Building a superpotential for a sum of two powers, one function at a time

In the continuum in three dimensions, H = −∇² + V(r) (ħ = 1, mass ½), with V(r) = r² + 0.2√r. Bound the lowest level E with ℓ = 3 and with ℓ = 6 by factorizing H. Errors are relative to the kinetic energy.

Bounds are rounded outwards (lower ones down, upper ones up). Errors come from the printed numbers, unless stated otherwise.

For ℓ = 3 and any φ(r), let A = d/dr − 4/r + φ. On reduced radial functions H = A†A + L, where L = V + φ′ + 8φ/r − φ², so E ≥ inf L (Barta), as A†A ≥ 0. If the solution of Au = 0 has a finite norm and energy, it gives the upper bound ⟨L⟩. Maximizing inf L is a convex problem. Of 34 candidate terms, each step adds the one that does best and can be rounded and proved in interval arithmetic, with near ties going to the shorter formula. A few of the others, picked by rank, are compared with it, using unrounded and uncertified optima. The tables give each step's bounds, L at a few radii, and the time to round and prove the lower bound. Errors are measured from the middle of the node count's interval.

1. Alone, r/√(25 + r²) leaves an error of 3.4%. Using r instead would make it 2.0 times as large, and using r/(25 + r²) instead would make it 2.0 times as large. With φ = 5.4r/√(25 + r²), L = 0.2√r + r² + 48.6/√(25 + r²) − 29.16r²/(25 + r²) − 5.4r²/(25 + r²)^(3/2) ≥ 9.13, tightest at r ≈ 2.1. Here u = r⁴ exp(−5.4√(25 + r²)).
2. Adding r e^(−0.04r²) removes 85% of the error. That gain would be 94% as large with r, under 1% with r^(1/4) and under 1% with a constant. With φ = 8.9r/√(25 + r²) − 0.751r e^(−0.04r²), L = 0.2√r + r² − 6.759e^(−0.04r²) + 0.06008r²e^(−0.04r²) + 80.1/√(25 + r²) − 0.564001r²e^(−0.08r²) + 13.3678r²e^(−0.04r²)/√(25 + r²) − 79.21r²/(25 + r²) − 8.9r²/(25 + r²)^(3/2) ≥ 9.261, tightest at r ≈ 0 and 2.3. Here u = r⁴ exp(−8.9√(25 + r²) − 9.3875e^(−0.04r²)).
3. Adding r e^(−4r²) removes 81% of the error. That gain would be 99.7% as large with e^(−2r), 98% with r^(1/4) and 47% with r. With φ = 9.23r/√(25 + r²) − 0.828r e^(−0.04r²) + 0.04r e^(−4r²), φ′ = 230.75/(25 + r²)^(3/2) + 0.03312(2r² − 25)e^(−0.04r²) + 0.04(1 − 8r²)e^(−4r²) and L ≥ 9.2803, tightest at r ≈ 2.0 and 4.2.
4. Adding r/(25 + r²) removes 80% of the error. That gain would be 91% as large with r. With φ = 9.55r/√(25 + r²) − 0.707r e^(−0.04r²) + 0.04r e^(−4r²) − 4.704r/(25 + r²), φ′ = 238.75/(25 + r²)^(3/2) + 0.02828(2r² − 25)e^(−0.04r²) + 0.04(1 − 8r²)e^(−4r²) + 4.704(5 + r)(r − 5)/(25 + r²)² and L ≥ 9.28399, tightest at r ≈ 0.95 and 2.2.
5. Adding e^(−2r) removes 90% of the error. That gain would be 99% as large with 1/r. With φ = 9.69r/√(25 + r²) − 0.6484r e^(−0.04r²) − 0.013r e^(−4r²) − 6.91523r/(25 + r²) + 0.0149e^(−2r), φ′ = 242.25/(25 + r²)^(3/2) + 0.025936(2r² − 25)e^(−0.04r²) + 0.013(8r² − 1)e^(−4r²) + 6.91523(5 + r)(r − 5)/(25 + r²)² − 0.0298e^(−2r) and L ≥ 9.284804, tightest at r ≈ 1.3, 2.1 and 2.9.

A validated node count gives 9.28489907 < E < 9.28489908, with a kinetic energy near 4.54.
step | lower | error | upper | error | L(0.9) | L(1.5) | L(2) | L(2.6) | L(3) | time
1 | 9.13 | 3.4% | 9.297 | 0.27% | 9.62 | 9.31 | 9.15 | 9.30 | 9.72 | 10 ms
2 | 9.261 | 0.53% | 9.284983 | 0.0018% | 9.364 | 9.311 | 9.272 | 9.268 | 9.298 | 30 ms
3 | 9.2803 | 0.10% | 9.2849019 | 0.000062% | 9.2980 | 9.2862 | 9.2803 | 9.2883 | 9.2958 | 80 ms
4 | 9.28399 | 0.020% | 9.28489920 | 2.8×10⁻⁶% | 9.28426 | 9.28642 | 9.28419 | 9.28473 | 9.28510 | 0.1 s
5 | 9.284804 | 0.0021% | 9.28489919 | 2.5×10⁻⁶% | 9.285566 | 9.284849 | 9.284806 | 9.284860 | 9.284843 | 0.1 s

Refitting without one term multiplies the final unrounded error by 1700 (r/√(25 + r²)), 65 (r e^(−0.04r²)), 1.3 (r e^(−4r²)), 49 (r/(25 + r²)) and 9.6 (e^(−2r)). At step 4 the dual optimum (uncertified), the lowest-energy distribution that these terms can't rule out, puts probabilities 0.1464, 0.8096 and 0.0440 at r ≈ 0.9476, 2.165 and 3.489. Its ⟨r⟩ ≈ 2.05 and ⟨V⟩ ≈ 4.75 compare with the true 2.06 and 4.75.

For ℓ = 6, L = V + φ′ + 14φ/r − φ².

1. Alone, r/√(100 + r²) leaves an error of 0.88%. Using r/(100 + r²) instead would make it 2.1 times as large, and using r e^(−0.01r²) instead would make it 2.2 times as large. With φ = 10.4r/√(100 + r²), L = 0.2√r + r² + 156/√(100 + r²) − 108.16r²/(100 + r²) − 10.4r²/(100 + r²)^(3/2) ≥ 15.26, tightest at r ≈ 2.8. Here u = r⁷ exp(−10.4√(100 + r²)).
2. Adding r e^(−0.01r²) removes 66% of the error. That gain would be 96% as large with r. With φ = 16.5r/√(100 + r²) − 0.6297r e^(−0.01r²), L = 0.2√r + r² − 9.4455e^(−0.01r²) + 0.012594r²e^(−0.01r²) − 0.39652209r²e^(−0.02r²) + 247.5/√(100 + r²) + 20.7801r²e^(−0.01r²)/√(100 + r²) − 272.25r²/(100 + r²) − 16.5r²/(100 + r²)^(3/2) ≥ 15.304, tightest at r ≈ 0 and 2.9. Here u = r⁷ exp(−16.5√(100 + r²) − 31.485e^(−0.01r²)).
3. Adding r e^(−4r²) removes 85% of the error. That gain would be 99.8% as large with e^(−2r). With φ = 18.5r/√(100 + r²) − 0.8397r e^(−0.01r²) + 2r e^(−4r²), φ′ = 1850/(100 + r²)^(3/2) + 0.016794(r² − 50)e^(−0.01r²) + (2 − 16r²)e^(−4r²) and L ≥ 15.3231, tightest at r ≈ 2.7.

A validated node count gives 15.32659445 < E < 15.32659446, with a kinetic energy near 7.54.
step | lower | error | upper | error | L(2) | L(2.2) | L(2.7) | L(3.2) | L(4) | time
1 | 15.26 | 0.88% | 15.3283 | 0.023% | 15.381 | 15.332 | 15.262 | 15.317 | 15.832 | 10 ms
2 | 15.304 | 0.30% | 15.326695 | 0.0013% | 15.359 | 15.341 | 15.309 | 15.311 | 15.438 | 40 ms
3 | 15.3231 | 0.046% | 15.3265993 | 0.000064% | 15.3285 | 15.3265 | 15.3231 | 15.3272 | 15.3557 | 60 ms

These factorizations alone put the excitation energy between 6.0382 and 6.0418.